The mixture A₅B₂ in a three-dimensional trap, with Coulomb forces

Five bosons A of mass 1 and two bosons B of mass 1 move in ℝ³, each with p²/2m + ½mx² (ħ = ω = 1). A pair at distance r has V = 2.25/r for AA, V = 1.5/r for AB and V = 1/r for BB. E is the ground-state energy.

Bounds, including those on the pairs' levels, are rounded outwards (lower ones down, upper ones up). The gap and its percentage come from the printed numbers.

The total mass is 5 + 2 = 7. Post's identity makes H − 3/2 a sum of pair terms ½wp² + ½kr² + V, with k = mm′/7 and w = (m + m′)²/(7mm′). Bazley's projection certifies their levels.
pair | number | k | w | √(wk) | first order | level ≥
AA | 10 | 1/7 | 4/7 | 0.2857 | 0.4286 + 1.7952 | 1.6035
AB | 10 | 1/7 | 4/7 | 0.2857 | 0.4286 + 1.1968 | 1.2880
BB | 1 | 1/7 | 4/7 | 0.2857 | 0.4286 + 0.7979 | 1.0497
So E ≥ 1.5 + 10 × 1.6035 + 10 × 1.2880 + 1.0497 = 31.4647.

The internal kinetic energy of A₅ and B₂ can be reshared, since any normalized mix of pᵢ − P/N, pⱼ − P′/N′ and two species' relative momentum is conjugate to r, with P and P′ their total momenta. A share s from N bosons of total mass M gives like pairs w = 4s/M, and n unlike pairs √w = Σ√(s(N − 1)²/Mn) + √((M + M′)²/7MM′n). A gives 0.7 (was 5/7) to AA and 0.3 (was 2/7) to AB; B gives 0.69 (was 5/7) to AB and 0.31 (was 2/7) to BB (0.58 s to optimize).
pair | w, rounded down | √(wk) | first order | level ≥
AA | 0.7 × 4/5 ≥ 0.56000 | 0.28284 | 0.4243 + 1.8043 | 1.6008
AB | [√(0.3 × 8/25) + √(0.69 × 1/20) + √(7/100)]² ≥ 0.57783 | 0.2873 | 0.4310 + 1.1935 | 1.2896
BB | 0.31 × 2 ≥ 0.62000 | 0.2976 | 0.4464 + 0.7818 | 1.0617
Now E ≥ 1.5 + 10 × 1.6008 + 10 × 1.2896 + 1.0617 = 31.4657.

From above take exp(−½Σar²), with a = 0.045 for AA, 0.067 for AB and 0.084 for BB. A pair has ⟨r²⟩ = (3/2)R and ⟨1/r⟩ = 2/√(πR), where R is its resistance in a network of conductances a. Modes within A have stiffness 5 × 0.045 + 2 × 0.067 = 0.359 and within B have stiffness 5 × 0.067 + 2 × 0.084 = 0.503. Energies are rounded up.
pair | R | (3/4)a(1/m + 1/m′) | (3/4)kR | ⟨V⟩ | all such pairs
AA | 2/0.359 ≈ 5.571 | 0.0675 | 0.5969 | 1.0757 | 17.4010
AB | (4/5)/0.359 + (1/2)/0.503 + 1/0.6700 ≈ 4.715 | 0.1005 | 0.5052 | 0.7795 | 13.8520
BB | 2/0.503 ≈ 3.9761 | 0.1260 | 0.4261 | 0.5659 | 1.1180
With the centre of mass, E ≤ 33.8710.

So 31.4657 ≤ E ≤ 33.8710. The gap 2.4053 is 13% of the trial state's Σ|⟨V⟩| = 19.1, and resharing gained little. Gaussians of the unrounded widths overshoot the reshared levels by totals of 1.4719 for AA, 0.8701 for AB and 0.0473 for BB, leaving 0.0160 for the trial state's extra kinetic energy and rounding.

Scaling every V gives:
V for AB | A's share to AB | Post | reshared | upper
0.3/r | 0.32 | 15.975 | 15.977 | 16.187
6/r | 0.29 | 68.581 | 68.580 | 78.995